Beyond T2 with three-electron density matrices: 1,3,4-oxadiazole (C₂H₂N₂O), (8e, 8o)

The model geometry is planar C2v, with these bond lengths in Å: C1–N1, C2–N2 1.29; each C–O 1.34; N1–N2 1.35; C1–H1, C2–H2 1.07. Angles: C2–O–C1 102°, H1–C1–O 120°. H is the Coulomb Hamiltonian of 8 electrons in the 8 natural orbitals of a ¹A₁ CASSCF/cc-pVDZ solution, with 14 inner orbitals (8 a₁, 1 b₁, 5 b₂) kept full. This finite model is defined by its integrals in double precision, and its lower bounds say nothing about the continuum.

Orbitals (C2v labels; main atomic weights):
1 (a₁): σ(C–O); O 2p 60%, C 2p 22%
2 (b₂): σ(C–O); O 2p 63%, C 2p 29%
3 (b₁): π(C–N, N–N); N 2p 77%, C 2p 17%
4 (a₂): π(C–N); C 2p 62%, N 2p 37%
5 (b₁): π*(C–N, C–O); C 2p 64%, N 2p 22%
6 (a₂): π*(C–N, N–N); N 2p 63%, C 2p 37%
7 (a₁): σ*(C–O); C 2p 35%, C 2s 18%, O 2s 17%, non-valence 14%
8 (b₂): σ*(C–O); C 2p 39%, O 2p 32%

The determinant Φ with occupations |22220000⟩ lies at −260.6307 hartree. E is H's lowest singlet eigenvalue, in millihartree (mEh) from there, and −E will be called the correlation energy. How much of the gap that the two-electron conditions leave do the four three-electron conditions close, and which of them matter?

Energy bounds are rounded outwards (lower ones down, upper ones up). The gaps and percentages that follow come from the printed numbers, except the last sentence's shares, which are rounded to add up to 100%.

⟨H⟩ is linear in the one- and two-electron density matrices (the moments), so its minimum under conditions that every state obeys is a lower bound, here certified in interval arithmetic. The minimizing moments are called the optimum. With annihilators a, occupations n = a†a and their total N, ⟨B†B⟩ ≥ 0 for any linear combination B of monomials aa (D), a†a† (Q) or a†a (G). For aaa (T1) or a†aa (T2), the three-electron terms cancel in ⟨B†B + BB†⟩ ≥ 0. The moments are spin-invariant, and obey the sum rules ⟨X(N − 8)⟩ = ⟨XS_z⟩ = 0 for X = 1 or a†a.

Full CI (468 ¹A₁ functions) gives a state Ψ with the leading weights |22220000⟩ 0.911, |22111100⟩ 0.030, |22202000⟩ 0.016, |22020200⟩ 0.0094, |22200200⟩ 0.0086, |11220011⟩ 0.0068. Ψ proves E ≤ −109.7390 and is numerically exact, so a lower bound's gap to that is its own slack. With two-electron moments alone:
conditions | E ≥ | gap | gap over −E | seconds
DQG | −120.08 | 10.341 | 9.4% | 0.3
DQG+T1 | −112.47 | 2.731 | 2.5% | 0.6
DQG+T1+T2 | −110.026 | 0.287 | 0.26% | 3.5

T1 and T2 each ask only that a sum of two squares be positive. With three-electron moments as further unknowns, each square can be held positive alone: ⟨B†B⟩ ≥ 0 for B of type aaa (D3) and a†a†a† (Q3), which add up to T1, and a†aa (E3) and a†a†a (F3), which add up to T2. The sum rules, now also with X = a†a†aa, tie the 56 electron triples to the 28 pairs. The unknowns grow from 316 to 4,348, and the new conditions are matrices of these sizes, by spatial symmetry.
operators | a₁ | a₂ | b₁ | b₂
D3, Q3, spin 1/2 | 42 | 42 | 42 | 42
D3, Q3, spin 3/2 | 14 | 14 | 14 | 14
E3, F3, spin 1/2 | 128 | 128 | 128 | 128
E3, F3, spin 3/2 | 56 | 56 | 56 | 56

Each line below adds some of them to DQG+T1+T2. An eigenvalue is the least value of a condition's mean square over B with coefficients of norm 1, and the last column has those below −10⁻⁵ of the conditions left out, at the optimum found. That optimum is uncertified. Its three-electron moments do not enter ⟨H⟩ and need not be unique, so one violated inequality can sometimes be mended at no cost, even where the whole condition cannot.
added | E ≥ | gap over −E | share of the DQG+T1+T2 gap closed | seconds | eigenvalues
D3 and Q3 | −110.024 | 0.26% | 0.7% | 121 | E3 −0.0016, F3 −0.0020
E3 | −109.8314 | 0.084% | 68% | 99 | D3 −0.00001, Q3 −0.0011, F3 −0.0016
F3 | −109.8381 | 0.090% | 65% | 97 | D3 −0.00073, E3 −0.0011
E3 and F3 | −109.7746 | 0.032% | 88% | 111 | –
all four | −109.7742 | 0.032% | 88% | 120 | –

With D3 and Q3, the optimum violates F3, for example on orbitals 3 [π(C–N, N–N)], 4 [π(C–N)] and 5 [π*(C–N, C–O)]. Take B₁ = a†₃↑a†₅↑a₄↓ and B₂ = a†₃↑a†₄↑a₅↓.
rounded mean of | Ψ | optimum
B₁†B₁ = (1−n₃↑)n₄↓(1−n₅↑) = n₄↓ − n₃↑n₄↓ − n₄↓n₅↑ + n₃↑n₄↓n₅↑ | 0.00960 | 0.00991
B₂†B₂ = (1−n₃↑)(1−n₄↑)n₅↓ | 0.00123 | 0.00078
B₁†B₂ = −(1−n₃↑)a†₄↑a†₄↓a₅↓a₅↑ | 0.00335 | 0.00332
In the last column the cross term's size exceeds the Cauchy–Schwarz limit √(0.00991×0.00078) = 0.00278. For B = B₁ − 3B₂, ⟨B†B⟩ = 0.00991 + 9×0.00078 − 6×0.00332 = −0.00299, against 0.00057 in Ψ. T2 lets this pass, because the optimum's ⟨BB†⟩ is about 7.6, which makes up for it. Imposing this 2×2 block alone gains next to nothing.

With E3, the optimum violates F3, for example on orbitals 1, 2 [σ(C–O)] and 4 [π(C–N)]. Take B₁ = a†₂↑a†₄↑a₂↓ and B₂ = a†₁↑a†₄↑a₁↓.
rounded mean of | Ψ | optimum
B₁†B₁ = (1−n₂↑)n₂↓(1−n₄↑) = n₂↓ − n₂↑n₂↓ − n₂↓n₄↑ + n₂↑n₂↓n₄↑ | 0.00044 | 0.00001
B₂†B₂ = (1−n₁↑)n₁↓(1−n₄↑) | 0.00030 | −0.00011
B₁†B₂ = (1−n₄↑)a†₁↑a†₂↓a₂↑a₁↓ | −0.00011 | 0.00030
The last column's −0.00011 for B₂ is already impossible, and the cross term makes it worse. For B = B₁ − B₂, ⟨B†B⟩ = 0.00001 − 0.00011 − 2×0.00030 = −0.00070, against 0.00096 in Ψ. T2 lets this pass, because the optimum's ⟨BB†⟩ is about 0.014, which makes up for it. Imposing this 2×2 block alone gains next to nothing.

With F3, the optimum violates E3, for example on orbitals 6 [π*(C–N, N–N)] and 7, 8 [σ*(C–O)]. Take B₁ = a†₈↓a₈↑a₆↓ and B₂ = a†₇↓a₇↑a₆↓.
rounded mean of | Ψ | optimum
B₁†B₁ = n₆↓n₈↑(1−n₈↓) = n₆↓n₈↑ − n₆↓n₈↑n₈↓ | 0.00021 | −0.00004
B₂†B₂ = n₆↓n₇↑(1−n₇↓) | 0.00019 | −0.00005
B₁†B₂ = n₆↓a†₇↓a†₈↑a₈↓a₇↑ | −0.00009 | 0.00018
The last column's −0.00005 for B₂ is already impossible, and the cross term makes it worse. For B = B₁ − B₂, ⟨B†B⟩ = −0.00004 − 0.00005 − 2×0.00018 = −0.00045, against 0.00058 in Ψ. T2 lets this pass, because the optimum's ⟨BB†⟩ is about 0.014, which makes up for it. Imposing this 2×2 block alone gains next to nothing.

The optima can be compared with Ψ. In this selection, n with no arrow counts both spins, and S is an orbital's spin.
rounded mean of | Ψ | all four | DQG+T1+T2 | DQG
n₁ | 1.982 | 1.982 | 1.982 | 1.979
n₂ | 1.980 | 1.980 | 1.979 | 1.977
n₃ | 1.940 | 1.940 | 1.940 | 1.931
n₄ | 1.915 | 1.915 | 1.915 | 1.914
n₅ | 0.075 | 0.075 | 0.075 | 0.083
n₆ | 0.070 | 0.071 | 0.071 | 0.072
n₇ | 0.019 | 0.019 | 0.019 | 0.021
n₈ | 0.019 | 0.019 | 0.019 | 0.023
a†₅↑a†₅↓a₄↓a₄↑ | −0.124 | −0.124 | −0.124 | −0.127
a†₆↑a†₆↓a₃↓a₃↑ | −0.099 | −0.099 | −0.099 | −0.121
a†₆↑a†₆↓a₄↓a₄↑ | −0.092 | −0.092 | −0.092 | −0.107
S₅·S₆ | −0.019 | −0.019 | −0.020 | −0.008
S₃·S₄ | −0.019 | −0.019 | −0.020 | −0.011

So −109.7742 ≤ E ≤ −109.7390. The three-electron conditions divide the gap by about 0.287/0.0352 = 8.2, for 34 times the run time. What is left is the sum of the certificate's squares in Ψ. In the one found, before rounding, E3 holds 53%, F3 holds 43% and the others 4%.